Anticommutation bounds for Ising bonds with mixed axes on a centred wheel with 5 spokes

With Pauli matrices X, Y, Z on 6 sites, H is the sum of
2XᵢXⱼ on i–j = 1–2, 1–5, 2–3, 3–4, 4–5
3ZᵢZⱼ on i–j = 1–6, 2–6, 3–6, 4–6, 5–6
Bound its lowest eigenvalue E₀.

Bounds, including those on the stars' eigenvalues, are rounded outwards (lower ones down, upper ones up). Percentages come from the printed bounds.

The 10 terms alone give E₀ ≥ −5×2 − 5×3 = −25. If strings P anticommute in pairs, (Σ cP)² = Σ c². Split H into such groups, and add up their minima:
  2X₁X₂ + 3Z₂Z₆ ≥ −√13
  2X₁X₅ + 3Z₁Z₆ ≥ −√13
  2X₂X₃ + 3Z₃Z₆ ≥ −√13
  2X₃X₄ + 3Z₄Z₆ ≥ −√13
  2X₄X₅ + 3Z₅Z₆ ≥ −√13
So E₀ ≥ −5×√13 ≥ −18.028.

Or split H into stars, each with half of each of one site's bonds. Their lowest eigenvalues are at least −2.501 for {1…5} and −7.5 for {6}, so E₀ ≥ −20.005.

From above, take a stabilizer state with Z₁Z₆ = Z₂Z₆ = Z₃Z₆ = Z₄Z₆ = Z₅Z₆ = −1. The other 5 terms average 0, as each anticommutes with one of these (X₁X₂ with Z₁Z₆, X₁X₅ with Z₁Z₆, X₂X₃ with Z₂Z₆, X₃X₄ with Z₃Z₆, X₄X₅ with Z₄Z₆). So E₀ ≤ −5×3 = −15.

Diagonalization certifies −16.62712 ≤ E₀ ≤ −16.62711. Relative to that upper bound, the groups are 8.4% off, the stars 20% and the stabilizer state 9.8%. A moment bound minimizes ⟨H⟩ requiring only ⟨O†O⟩ ≥ 0, for O in the span of 1 and:
  the 18 single Paulis (7 moments after symmetry): E₀ ≥ −23.091, 39% off
  the 10 terms, knowing only which anticommute (Lovász): E₀ ≥ −18.028, 8.4% off
  the terms, with their true products (8 moments): E₀ ≥ −18.028, 8.4% off
  + all strings on a site or bond (32 moments): E₀ ≥ −16.6349, 0.047% off
  + products of touching terms (32 moments): E₀ ≥ −16.62712, <0.001% off
  + products of any two terms (35 moments): E₀ ≥ −16.62712, <0.001% off

Uncertified means of each type of term:
term | Lovász | last relaxation | a ground state
XX | −0.555 | −0.312 | −0.312
ZZ | −0.832 | −0.900 | −0.900